Raising a lower bound with cutting planes, one fixed square at a time: one B–H σ bond and one unpaired electron of H₂B···H···SiH₃ with H1 1.17 Å from B and 2.75 Å from Si

The reacting complex H₂B···H···SiH₃, with H1 1.17 Å from B and 2.75 Å from Si, in a straight line. We keep 3 electrons in 3 localized ROHF/6-31G* orbitals of the doublet, and freeze the other 22. Filled in the mean field: 1 = σ(H1–B). Half filled: 2 = sp(Si). Empty: 3 = σ*(H1–B).

Let a_p and b_p remove an up and a down electron from orbital p, and E_pq = a_p†a_q + b_p†b_q. Then H = Σ h_pq E_pq + ½ Σ (pq|rs) (E_pq E_rs − δ_qr E_ps) is defined by these rounded integrals, with h_pq = h_qp and (pq|rs) = (qp|rs) = (rs|pq). Any others are set to zero. That can drop small repulsion integrals, apart from their mean field, which we add to h. With that and the rounding, this H is only a model of the active space. Energies are in millihartree.
h11 = −1441, h22 = −772, h33 = −575, h12 = 21, h13 = −102, h23 = −44
(11|11) = 637, (11|22) = 225, (11|33) = 588, (22|22) = 413, (22|33) = 219, (33|33) = 588
(12|12) = 11, (13|13) = 138, (23|23) = 8
(11|12) = −45, (11|13) = 64, (11|23) = 27, (22|12) = 24, (22|13) = 35, (22|23) = −22, (33|12) = −39, (33|13) = 66, (33|23) = 27
(12|13) = 9, (12|23) = −5, (13|23) = −13

E₀ is the lowest energy of this finite-basis H for N↑ = 2 up and N↓ = 1 down electrons. Write u_p = a_p†a_p and d_p = b_p†b_p for the occupations. ⟨H⟩ is linear in the moments, the expectation values of normal-ordered products, which make up the reduced density matrices (RDMs). As H is real, we can take the state to be real, so that a product and its adjoint have the same moment. Minimizing ⟨H⟩ over all values of the moments that meet a chosen set of necessary conditions is a semidefinite program, and gives a lower bound (the variational 2-RDM method, or bootstrap).

The N-representability conditions that we impose are:
- Sum rules: ⟨(N↑ − 2)X⟩ = ⟨(N↓ − 1)X⟩ = 0, where X is 1, a_p†a_q or b_p†b_q.
- Box bounds: a product of occupations has a moment between 0 and 1, and any other moment is within ±0.5.
- ⟨A†A⟩ ≥ 0 for each single operator A that is a product of one or two creators or annihilators.
- The square O†O has ⟨O†O⟩ ≥ 0 for every real combination O of the operators in a chosen basis, so that their moment matrix ⟨A†B⟩ is positive semidefinite. It has a block for each way of changing N↑ and N↓: a†a (with b†b and 1), a†b, b†a, aa, ba, bb, a†a†, a†b†, b†b†, a, b, a† and b†. Complete blocks give the P (pair), Q (hole pair) and G (particle–hole) conditions.

This H is small enough to diagonalize, so we do that first. To make a trial state, we take the main kets of the exact lowest state, and optimize and round their amplitudes. This trial state, which we don't normalize, gives an upper bound. In its kets, pq creates the singlet pair a_p†b_q† + a_q†b_p†, pp creates a_p†b_p†, and a lone p creates a_p†.
ψ = 500|11 2⟩ − 41|33 2⟩ + 5|22 3⟩ − 5|33 1⟩ − 3|23 1⟩
Its energy is U ≈ −2589.626, and its correlation energy, counted from its first ket, is 11.6. The orbitals hold 1.99, 1.00 and 0.01 electrons. By the gap we mean U minus the lower bound, and by a gain or loss a rise or fall of the lower bound. We also solve with complete blocks beforehand, and use that bound and E₀ to judge our progress and decide when to stop.

We start with the operators that come nearest to annihilating ψ, those whose ⟨A†A⟩ in ψ is under 0.3 times its average over all states with this number and spin:
Block a†a: all but the constant, u1, u2, a3†a1, a3†a2, d1, b2†b1 and b3†b1
Block a†b: all but a3†b1
Block b†a: b1†a1, b1†a2, b1†a3, b2†a3, b3†a3
Block aa: a3a1, a3a2
Block ba: all but b1a1 and b1a2
Block a†b†: all but a3†b2† and a3†b3†
Block b†b†: b1†b2†, b1†b3†
Block a: a3
Block b: b2, b3
Block a†: a1†, a2†
Block b†: b1†
The bound is then −2749.0.

Instead of enlarging the basis, we now add cutting planes: single conditions ⟨O†O⟩ ≥ 0, in which O has up to 3 terms with fixed coefficients. The most violated cut on a few operators is the lowest eigenvector of their moment matrix at the minimizer. We also try 1 − θ times that matrix plus θ times the trial state's, which favours an O that nearly annihilates ψ. The eigenvectors are scaled and rounded to integers.

If the square averages to −v at the minimizer and to s in ψ, then moving the minimizer a fraction v/(v + s) of the way to ψ satisfies the cut. So its gain has the ceiling gap × v/(v + s). At each step we search all the operators, in the basis or not, for small sets that give a violated cut, and shortlist up to ten by cheap estimates that use ψ. We make their cuts for θ = 0, 0.5, 0.8 and 0.95, and discard any that the minimizer satisfies. We try the rest by solving again, and keep the best. Those that we show or work through are picked afterwards: the winner, and a random sample that favours cuts from the same set. Choices are made before rounding, and ties or very near ties are broken arbitrarily. Gains, losses and computed bounds follow from the rounded gaps, so a very small gain or loss shows as zero. Moments, matrix entries, weights and other diagnostics are each rounded from unrounded values, so they can disagree in the last digits, or show as zero when small. Numbers are computed in floating point unless they are called proved. Proved bounds are rounded outwards, and the windows between them come from the printed numbers, as do percentages. By the minimizer we mean the optimal moments, taken near their analytic centre if they aren't unique.

The dual solution is a certificate: it writes ⟨H⟩ as the bound plus nonnegative terms, such as weighted squares. A term's slack is its value in ψ, so the slacks add up to the gap and show where the bound, or ψ, falls short. In a tight certificate, an operator's square can therefore have a large weight only if the operator nearly annihilates ψ. A certificate's split into squares isn't unique, so squares that we quote in different places can come from different splits.

Step 1. The gap is 159.4. We try 32 cuts, and show 8.
Terms with most slack, taking at most one from each block: 276(0.5 + ⟨a1†b1†b3a3⟩) has 116.
The minimizer has ⟨a1†b1†b3a3⟩ = −0.5 (−0.08 in ψ; coefficient 276 in ⟨H⟩, counting every term with this moment). For A = b1†b3 and B = a3†a1,
⟨A†A⟩ = ⟨d3⟩ − ⟨d1d3⟩ = 0
⟨A†B⟩ = ⟨a1†b1†b3a3⟩ = −0.5, ⟨B†B⟩ = ⟨u1⟩ − ⟨u1u3⟩ = 1
In ψ, these entries are 0.0068; −0.081, 0.99.
θ | O | ⟨O†O⟩ | in ψ | ceiling | gain
0 | 2A + B | −1.0 | 0.69 | 94 | 69.0
0.5 | 3A + B | −2.0 | 0.57 | 124 | 92.0
0.8 | 5A + B | −4.0 | 0.35 | 147 | 110.4
0.95 | 9A + B | −8.0 | 0.08 | 158 | 77.4
0.95 | 7 a1†b3 − 4 a2†b3 − a3†b1 | −10 | 0.1 | 158 | 65.5
0.95 | 9 a1†b3 − a3†b1 | −8.0 | 0.07 | 158 | 122.7
0 | 2 b3a3 + b1a1 | −1.0 | 0.69 | 94 | 69.0
0.95 | 19 a1†b1† + 2 a3†b3† + a3†b2† | −52 | 0.8 | 157 | 68.9
We keep the square of 9 a1†b3 − a3†b1. To see why a1†b3 and a3†b1 go together, note that a1†b3|33 2⟩ = −a3†b1|11 2⟩. These kets have amplitudes −41 and 500 in ψ, so they cancel in a1†b3 − 0.082 a3†b1. Its square averages to 0 in ψ, against 0.0067 for a1†b3 alone.

Step 2. The gap is 36.7. We try 36 cuts, and show 9.
Slack in each block or other part of the certificate, leaving out any that rounds to zero: box bounds 33.0, single operators 1.3, a†a 0.4, a†b 0.1, cuts 1.0, b†a 0.2, aa 0.1, ba 0.2, a†b† 0.1, b†b† 0.1, b 0.1, a† 0.1.
Terms with most slack: 26(0.5 − ⟨a2†b1†b3a3⟩) has 13; 18(0.5 + ⟨a1†b1†b2a3⟩) has 9; 10(0.5 − ⟨a2†b1†b2a3⟩) has 5.
The minimizer has ⟨a1†b1†b2a3⟩ = −0.5 (−0.01 in ψ; coefficient 18 in ⟨H⟩) and ⟨a2†b1†b3a3⟩ = 0.5 (0.01 in ψ; coefficient −26 in ⟨H⟩). For A = a1†b2, B = a2†b3 and C = a3†b1,
⟨A†A⟩ = ⟨d2⟩ − ⟨u1d2⟩ = 0
⟨A†B⟩ = −⟨a1†b3†b2a2⟩ = 0, ⟨B†B⟩ = ⟨d3⟩ − ⟨u2d3⟩ = 0
⟨A†C⟩ = −⟨a1†b1†b2a3⟩ = 0.5, ⟨B†C⟩ = −⟨a2†b1†b3a3⟩ = −0.5, ⟨C†C⟩ = ⟨d1⟩ − ⟨u3d1⟩ = 1
In ψ, these entries are 0.0001; −0.0001, 0.0001; 0.0099, −0.01, 0.993.
θ | O | ⟨O†O⟩ | in ψ | ceiling | gain
0 | 3A − 3B − 2C | −8.0 | 3.7 | 25.1 | 12.0
0.5 | 2A − 2B − C | −3.0 | 0.92 | 28.1 | 13.5
0.8 | 4A − 4B − C | −7.0 | 0.84 | 33 | 15.7
0.95 | 11A − 11B − C | −21 | 0.6 | 36 | 17.2
0.95 | 25 a2†a3 + u1 − b3†b1 | −49 | 1.6 | 36 | 2.0
0.8 | 4 b1†a2 + 4 b1†a3 + b3†a2 | −7.0 | 1.1 | 32 | 5.2
0.8 | 7 b1†a3 + b2†a2 + b3†a2 | −12 | 2.1 | 31 | 8.6
0.5 | 2 a2†b1† − 2 a3†b1† − a3†b3† | −3.0 | 0.93 | 28.0 | 4.5
0.95 | 22 a2†b1† − a3†b3† | −21 | 0.6 | 36 | 12.4
We keep the square of 11 a1†b2 − 11 a2†b3 − a3†b1. Since a2†b3 takes an electron from the nearly empty σ*(H1–B), it nearly annihilates ψ, and its square averages to only 0.0001 there.

Step 3. The gap is 19.53. We try 24 cuts, and show 8.
Terms with most slack: 10(0.5 − ⟨a2†b1†b2a3⟩) has 5; 8.0(0.5 − ⟨a2†b1†b3a3⟩) has 3.9.
The minimizer has ⟨a2†b1†b2a3⟩ = 0.5 (0.01 in ψ; coefficient −10 in ⟨H⟩) and ⟨a2†b1†b3a3⟩ = 0.5 (0.01 in ψ; coefficient −26 in ⟨H⟩). For A = a2†b2, B = a2†b3 and C = a3†b1,
⟨A†A⟩ = ⟨d2⟩ − ⟨u2d2⟩ = 0
⟨A†B⟩ = ⟨b2†b3⟩ − ⟨u2b2†b3⟩ = 0, ⟨B†B⟩ = ⟨d3⟩ − ⟨u2d3⟩ = 0
⟨A†C⟩ = −⟨a2†b1†b2a3⟩ = −0.5, ⟨B†C⟩ = −⟨a2†b1†b3a3⟩ = −0.5, ⟨C†C⟩ = ⟨d1⟩ − ⟨u3d1⟩ = 1
In ψ, these entries are 0.00; 0.0001, 0.0001; −0.006, −0.01, 0.993.
θ | O | ⟨O†O⟩ | in ψ | ceiling | gain
0 | 3A + 3B + 2C | −8.0 | 3.8 | 13.2 | 5.34
0.5 | 2A + 2B + C | −3.0 | 0.93 | 14.9 | 6.00
0.8 | 4A + 4B + C | −7.0 | 0.87 | 17.4 | 7.00
0.95 | 12B + 11A + C | −22 | 0.7 | 18.9 | 7.34
0.8 | 7 a2†a3 + u1 − b3†b1 | −13 | 1.8 | 17.2 | 1.86
0.95 | 23 a2†a3 − b2†b1 − b3†b1 | −44 | 1.3 | 19.0 | 7.66
0.5 | 2 b1†b2 + 2 b1†b3 − a3†a2 | −3.0 | 1.0 | 14.6 | 6.00
0.8 | 7 b1†a3 + b2†a2 + b3†a2 | −12 | 2.1 | 16.6 | 6.86
We keep the square of 23 a2†a3 − b2†b1 − b3†b1. Since a2†a3 takes an electron from the nearly empty σ*(H1–B), it nearly annihilates ψ, and its square averages to only 0.0001 there.

Step 4. The gap is 11.87. We try 36 cuts, and show 8.
Slack by part: box bounds 7.5, single operators 1.3, a†a 0.4, cuts 1.8, a†b 0.1, b†a 0.2, aa 0.1, ba 0.1, a†b† 0.1, b†b† 0.1, b 0.1, a† 0.1.
Terms with most slack: the square of a1†b3 − 0.11 a3†b1 with weight 1242 has 1.0; 2.0(0.5 − ⟨u2b1†b3⟩) has 1.0.
The minimizer has ⟨a1†a3⟩ = −0.5 (0.00 in ψ; coefficient −204 in ⟨H⟩) and ⟨b1†b3⟩ = 0.5 (0.01 in ψ; coefficient −204 in ⟨H⟩). For A = a1†b3†, B = a3†b1† and C = a3†b3†,
⟨A†A⟩ = 1 − ⟨u1⟩ − ⟨d3⟩ + ⟨u1d3⟩ = 0
⟨A†B⟩ = ⟨a1†b3†b1a3⟩ = 0, ⟨B†B⟩ = 1 − ⟨u3⟩ − ⟨d1⟩ + ⟨u3d1⟩ = 0
⟨A†C⟩ = −⟨a1†a3⟩ + ⟨d3a1†a3⟩ = 0.5, ⟨B†C⟩ = −⟨b1†b3⟩ + ⟨u3b1†b3⟩ = −0.5, ⟨C†C⟩ = 1 − ⟨u3⟩ − ⟨d3⟩ + ⟨u3d3⟩ = 1
In ψ, these entries are 0.00; 0, 0.00; 0, −0.006, 0.993.
θ | O | ⟨O†O⟩ | in ψ | ceiling | gain
0 | 3A − 3B − 2C | −8.0 | 3.9 | 8.0 | 2.67
0.5 | 2A − 2B − C | −3.0 | 1.0 | 8.9 | 3.00
0.8 | 4A − 4B − C | −7.0 | 0.95 | 10.5 | 3.50
0.95 | 15B − 12A + C | −26 | 0.8 | 11.5 | 4.40
0 | 3 a1†a3 − 3 b1†b3 + 2 u2 | −8.0 | 4.0 | 7.9 | 2.67
0.5 | 2 a1†a3 − 2 b1†b3 + d1 | −3.0 | 1.0 | 8.9 | 3.00
0.8 | 4 a1†b1 + 4 a3†b3 − a3†b1 | −7.0 | 0.95 | 10.5 | 3.50
0.5 | 4 a3†b1† + a3†b3† | −3.0 | 0.95 | 9.0 | 2.25
We keep the square of 15 a3†b1† − 12 a1†b3† + a3†b3†.

Step 5. The gap is 7.47. We try 23 cuts, and show 8.
The minimizer has ⟨a2†a3⟩ = −0.5 (0.00 in ψ; coefficient −88 in ⟨H⟩) and ⟨a1†b1†b2a3⟩ = −0.5 (−0.01 in ψ; coefficient 18 in ⟨H⟩). For A = a1†b1†, B = a2†b2† and C = a3†b2†,
⟨A†A⟩ = 1 − ⟨u1⟩ − ⟨d1⟩ + ⟨u1d1⟩ = 0
⟨A†B⟩ = ⟨a1†b1†b2a2⟩ = 0, ⟨B†B⟩ = 1 − ⟨u2⟩ − ⟨d2⟩ + ⟨u2d2⟩ = 0
⟨A†C⟩ = ⟨a1†b1†b2a3⟩ = −0.5, ⟨B†C⟩ = −⟨a2†a3⟩ + ⟨d2a2†a3⟩ = 0.5, ⟨C†C⟩ = 1 − ⟨u3⟩ − ⟨d2⟩ + ⟨u3d2⟩ = 1
In ψ, these entries are 0.007; 0, 0.0001; −0.01, 0.00, 0.99.
θ | O | ⟨O†O⟩ | in ψ | ceiling | gain
0 | 3A − 3B + 2C | −8.0 | 3.9 | 5.0 | 1.33
0.5 | 2A − 2B + C | −3.0 | 1.0 | 5.6 | 1.50
0.8 | 5B − 4A − C | −8.0 | 1.0 | 6.6 | 1.60
0.95 | 24B − 4A − C | −27 | 1.1 | 7.2 | 1.13
0.5 | 2 a2†a1 − 2 b1†b2 − a3†a1 | −3.0 | 1.0 | 5.6 | 1.50
0.8 | 4 a1†b1 − 4 a1†b2 + a3†b1 | −7.0 | 0.92 | 6.6 | 0.70
0.5 | 2 a1†b2 + 2 a2†b1 − a3†b1 | −3.0 | 1.0 | 5.6 | 1.50
0.95 | 12 a1†b3 − a3†b1 | −0.33 | <0.001 | 7.5 | 3.83
We keep the square of 12 a1†b3 − a3†b1.

Step 6. The gap is 3.64. We try 36 cuts, and show 8.
Terms with most slack: 2.0(0.5 + ⟨a1†b1†b2a3⟩) has 1.0; the square of a1†b2 − a2†b3 − 0.09 a3†b1 with weight 88 has 0.44; 0.67(0.5 + ⟨d1a2†a3⟩) has 0.34.
The minimizer has ⟨u1a2†a3⟩ = −0.5 (0.00 in ψ; coefficient 36 in ⟨H⟩) and ⟨a1†b1†b2a3⟩ = −0.5 (−0.01 in ψ; coefficient 18 in ⟨H⟩). For A = a2†a1, B = b1†b2 and C = a3†a1,
⟨A†A⟩ = ⟨u1⟩ − ⟨u1u2⟩ = 0
⟨A†B⟩ = ⟨a1†b1†b2a2⟩ = 0, ⟨B†B⟩ = ⟨d2⟩ − ⟨d1d2⟩ = 0
⟨A†C⟩ = −⟨u1a2†a3⟩ = 0.5, ⟨B†C⟩ = ⟨a1†b1†b2a3⟩ = −0.5, ⟨C†C⟩ = ⟨u1⟩ − ⟨u1u3⟩ = 1
In ψ, these entries are 0.0001; 0, 0.00014; 0.00, −0.01, 0.993.
θ | O | ⟨O†O⟩ | in ψ | ceiling | gain
0 | 3A − 3B − 2C | −8.0 | 3.9 | 2.45 | 1.34
0.5 | 2A − 2B − C | −3.0 | 1.0 | 2.73 | 1.50
0.8 | 4A − 4B − C | −7.0 | 0.92 | 3.2 | 1.75
0.95 | 14B − 10A + C | −23 | 0.8 | 3.5 | 1.65
0 | 3 a1†b2 + 3 a2†b1 − 2 a3†b1 | −8.0 | 3.9 | 2.45 | 1.34
0.8 | 4 b1a3 − 4 b2a3 − b1a1 | −7.0 | 0.92 | 3.2 | 0.70
0.95 | 22 b2a3 + b1a1 | −21 | 0.6 | 3.5 | 0.96
0.5 | 4 a1†b1† + a3†b2† | −3.0 | 1.0 | 2.73 | 0.75
We keep the square of 4 a2†a1 − 4 b1†b2 − a3†a1.

Step 7. The gap is 1.886. We try 36 cuts, and show 7.
Terms with most slack: the square of a1†b2 − a2†b3 − 0.09 a3†b1 with weight 88 has 0.44; the square of a2†a3 − 0.04 b2†b1 − 0.04 b3†b1 with weight 115 has 0.29.
The minimizer has ⟨b1†b3⟩ = 0.43 (0.01 in ψ; coefficient −204 in ⟨H⟩). For A = a3†b3 and B = a3†b1,
⟨A†A⟩ = ⟨d3⟩ − ⟨u3d3⟩ = 0
⟨A†B⟩ = ⟨b1†b3⟩ − ⟨u3b1†b3⟩ = 0.433, ⟨B†B⟩ = ⟨d1⟩ − ⟨u3d1⟩ = 1
In ψ, these entries are 0.000; 0.006, 0.993.
θ | O | ⟨O†O⟩ | in ψ | ceiling | gain
0 | 3A − B | −1.6 | 1.0 | 1.16 | 0.266
0.5 | 4A − B | −2.5 | 0.95 | 1.37 | 0.308
0.8 | 8A − B | −5.9 | 0.90 | 1.64 | 0.370
0.95 | 27A − B | −22 | 0.7 | 1.83 | 0.414
0.8 | 4 a1†b1 − 4 a3†b3 + a3†b1 | −6.5 | 0.95 | 1.65 | 0.359
0.95 | 27 b1†a1 + b3†a1 | −22 | 0.8 | 1.82 | 0.414
0.8 | 8 a3†b1† + a3†b3† | −5.9 | 0.90 | 1.64 | 0.370
We keep the square of 27 a3†b3 − a3†b1.

Step 8. The gap is 1.472. We try 24 cuts, and show 8.
Slack by part: box bounds 0.06, single operators 0.14, a†a 0.03, cuts 1.11, a†b 0.06, b†a 0.01, aa 0.01, ba 0.02, a†b† 0.02, a† 0.01.
The minimizer has ⟨d3⟩ = 0 (0.007 in ψ). For A = a1†b3 and B = a3†b1,
⟨A†A⟩ = ⟨d3⟩ − ⟨u1d3⟩ = 0
⟨A†B⟩ = −⟨a1†b1†b3a3⟩ = 0.04167, ⟨B†B⟩ = ⟨d1⟩ − ⟨u3d1⟩ = 1
In ψ, these entries are 0.0066773; 0.0814303, 0.99305.
θ | O | ⟨O†O⟩ | in ψ | ceiling | gain
0 | 20A − B | −0.67 | 0.41 | 0.91 | 0.115
0.5 | 15A − B | −0.25 | 0.053 | 1.21 | 0.153
0.8 | 13A − B | −0.083 | 0.0043 | 1.40 | 0.176
0.95 | 25A − 2B | −0.17 | 0.002 | 1.45 | 0.183
0 | 20 b1†b3 + a3†a1 | −0.67 | 0.46 | 0.87 | 0.115
0.8 | 20 a1†b2 − 18 a2†b2 − a3†b1 | −4.3 | 0.48 | 1.32 | 0.000
0.95 | 25 b3a3 + 2 b1a1 | −0.17 | 0.065 | 1.06 | 0.174
0.95 | 25 a1†b1† + 2 a3†b3† | −0.17 | 0.065 | 1.06 | 0.171
We keep the square of 25 a1†b3 − 2 a3†b1.

Step 9. The gap is 1.289. We try 14 cuts, and show 7.
The minimizer has ⟨a1†b1†b2a3⟩ = −0.07 (−0.01 in ψ; coefficient 18 in ⟨H⟩). For A = a1†b2, B = a1†b3 and C = a3†b1,
⟨A†A⟩ = ⟨d2⟩ − ⟨u1d2⟩ = 0
⟨A†B⟩ = ⟨b2†b3⟩ − ⟨u1b2†b3⟩ = 0.00024, ⟨B†B⟩ = ⟨d3⟩ − ⟨u1d3⟩ = 0.0066
⟨A†C⟩ = −⟨a1†b1†b2a3⟩ = 0.0699, ⟨B†C⟩ = −⟨a1†b1†b3a3⟩ = 0.081, ⟨C†C⟩ = ⟨d1⟩ − ⟨u3d1⟩ = 0.993
In ψ, these entries are 0.0001; 0.0008, 0.0067; 0.010, 0.0814, 0.993.
θ | O | ⟨O†O⟩ | in ψ | ceiling | gain
0 | 7A + 5B − C | −0.61 | 0.27 | 0.89 | 0.000
0.5 | 9A + 7B − C | −1.0 | 0.11 | 1.16 | 0.000
0.8 | 11A + 9B − C | −1.4 | 0.02 | 1.27 | 0.000
0.95 | 11A + 10B − C | −1.5 | <0.01 | 1.29 | 0.000
0.5 | 24 a2†a3 + u1 − b2†b1 | −3.9 | 1.8 | 0.88 | 0.120
0.5 | 24 a2†a3 + d1 − b2†b1 | −3.9 | 1.8 | 0.88 | 0.162
0 | 8 a2†b1† + 6 a2†b2† − a3†b2† | −0.74 | 0.91 | 0.58 | 0.000
We keep the square of 24 a2†a3 + d1 − b2†b1.

Step 10. The gap is 1.127. We try 20 cuts, and show 7.
Terms with most slack: the square of a1†b2 − a2†b3 − 0.09 a3†b1 with weight 99 has 0.49; the square of a2†a3 − 0.04 b2†b1 − 0.04 b3†b1 with weight 92 has 0.23; the square of a3†b1† − 0.8 a1†b3† + 0.07 a3†b3† with weight 37 has 0.14.
The minimizer has ⟨u1b1†b3⟩ = 0.018 (0.006 in ψ; coefficient 128 in ⟨H⟩). For A = a1†b3†, B = a1†b1† and C = a3†b3†,
⟨A†A⟩ = 1 − ⟨u1⟩ − ⟨d3⟩ + ⟨u1d3⟩ = 0
⟨A†B⟩ = −⟨b1†b3⟩ + ⟨u1b1†b3⟩ = 0, ⟨B†B⟩ = 1 − ⟨u1⟩ − ⟨d1⟩ + ⟨u1d1⟩ = 0.0066
⟨A†C⟩ = −⟨a1†a3⟩ + ⟨d3a1†a3⟩ = 0.0185, ⟨B†C⟩ = ⟨a1†b1†b3a3⟩ = −0.081, ⟨C†C⟩ = 1 − ⟨u3⟩ − ⟨d3⟩ + ⟨u3d3⟩ = 0.993
In ψ, these entries are 0.0001; 0, 0.006777; 0, −0.08143, 0.993.
θ | O | ⟨O†O⟩ | in ψ | ceiling | gain
0 | 10A − 9B − C | −0.30 | 0.086 | 0.88 | 0.057
0.5 | 11A − 10B − C | −0.37 | 0.054 | 0.98 | 0.064
0.8 | 11B − 11A + C | −0.40 | 0.034 | 1.04 | 0.067
0.95 | 12B − 12A + C | −0.44 | 0.029 | 1.06 | 0.068
0 | 10 a1†b2 + 8 a1†b3 − a3†b1 | −0.43 | 0.059 | 0.99 | 0.000
0.8 | 12 b1†a1 − 10 b1†a3 + b3†a1 | −0.40 | 0.055 | 0.99 | 0.016
0.5 | 11 b3†a3 − 10 b1†a3 + b3†a1 | −0.37 | 0.072 | 0.94 | 0.064
We keep the square of 12 a1†b1† − 12 a1†b3† + a3†b3†. Note that a1†b1†|33 2⟩ = a3†b3†|11 2⟩. These kets have amplitudes −41 and 500 in ψ, so they cancel in a1†b1† + 0.082 a3†b3†. Its square averages to 0.00010 in ψ, against 0.0068 for a1†b1† alone.

Step 11. The gap is 1.059. We try 15 cuts, and show 5.
The minimizer has ⟨b1†b3⟩ = 0.019 (0.006 in ψ; coefficient −204 in ⟨H⟩). For A = a3†b1† and B = a3†b3†,
⟨A†A⟩ = 1 − ⟨u3⟩ − ⟨d1⟩ + ⟨u3d1⟩ = 0.00001
⟨A†B⟩ = −⟨b1†b3⟩ + ⟨u3b1†b3⟩ = −0.0184, ⟨B†B⟩ = 1 − ⟨u3⟩ − ⟨d3⟩ + ⟨u3d3⟩ = 0.99
In ψ, these entries are 0.00004; −0.0060, 0.99.
θ | O | ⟨O†O⟩ | in ψ | ceiling | gain
0 | 40A + B | −0.47 | 0.57 | 0.48 | 0.035
0.8 | 11 a1†b2 + 10 a1†b3 − a3†b1 | −0.56 | 0.005 | 1.05 | 0.000
0 | 40 a3†b3 − a3†b1 | −0.48 | 0.57 | 0.48 | 0.036
0 | 40 b3a1 − b1a1 | −0.47 | 0.73 | 0.41 | 0.035
0.8 | 13 a3†b1† + 11 a1†b1† + a3†b3† | −0.45 | 0.012 | 1.03 | 0.095
We keep the square of 13 a3†b1† + 11 a1†b1† + a3†b3†.

Steps 12 to 14, showing only what we keep:
step | gap | θ | O | ⟨O†O⟩ | in ψ | ceiling | gain
12 | 0.964 | 0 | 40 a2†a3 − b2†b1 − b3†b1 | −1.5 | 0.93 | 0.60 | 0.147
13 | 0.817 | 0 | 39 a2†a3 + u1 − b2†b1 | −1.2 | 1.7 | 0.34 | 0.006
14 | 0.811 | 0.95 | 29 a3†b2 + a3†b1 | −28 | 1.0 | 0.78 | 0.024

With 14 cuts, the bound is −2590.413 and the gap is 0.787. We stop here, because our limited search finds no candidate that gains much, though a wider one might. These are the cuts' weights in the final certificate, and what each is now worth:
step | gain when added | weight now | loss if removed now
1 | 122.7 | 0 | 0.000
2 | 17.2 | 0.82 | 15.43
3 | 7.66 | 0 | 0.000
4 | 4.40 | 0 | 0.000
5 | 3.83 | 6.7 | 0.088
6 | 1.75 | 0 | 0.000
7 | 0.414 | 0 | 0.000
8 | 0.183 | 1.1 | 0.177
9 | 0.162 | 0 | 0.000
10 | 0.068 | 0.17 | 0.146
11 | 0.095 | 0.23 | 0.095
12 | 0.147 | 0.10 | 0.146
13 | 0.006 | 0.026 | 0.030
14 | 0.024 | 0.00088 | 0.024
Putting the cuts' terms into the basis instead (7 more operators), so that the solver can choose the coefficients, leaves a gap of 0.018.

For comparison, we can always take the most violated cut that we find, with θ = 0. That gives these cuts and gaps: 2 a2†a3 + u1 − b3†b1 → 157.9; 3 a1†a2 + 3 b1†b3 − 2 a3†a2 → 155.2; 2 b1†b3 − u2 + a3†a1 → 152.3; 3 a1†a3 − 3 a2†a3 + 2 b2†b1 → 145.6; 3 a1†a3 − 3 a2†a3 + 2 b3†b1 → 133.9; 3 a1†a3 + 3 a2†a3 + 2 d1 → 132.5; 3 a1†a3 + u2 + b2†b1 → 130.0; 3 a1†a3 − 3 d2 + 2 b2†b1 → 128.9; 3 a2†a1 − 3 b1†b3 − 2 a3†a1 → 128.2; 3 a1†a3 + d1 + b3†b1 → 127.5. After as many cuts, the search above had 1.059.

Completing every block, which gives all of P, Q and G, would leave a gap of 0.018. Adding the T1 and T2 conditions as well, ⟨O†O + OO†⟩ ≥ 0 for every cubic O, would leave 0.018.

The sum-of-squares certificate for the conditions that we chose, rounded to rational numbers and verified in exact arithmetic, proves E₀ ≥ −2590.413.

With the trial state, we have proved −2590.413 ≤ E₀ ≤ −2589.625, a window of 0.788, or 6.8% of ψ's correlation energy. Our earlier diagonalization gave E₀ ≈ −2589.643, so the lower bound is off by 0.770 and the upper by 0.018.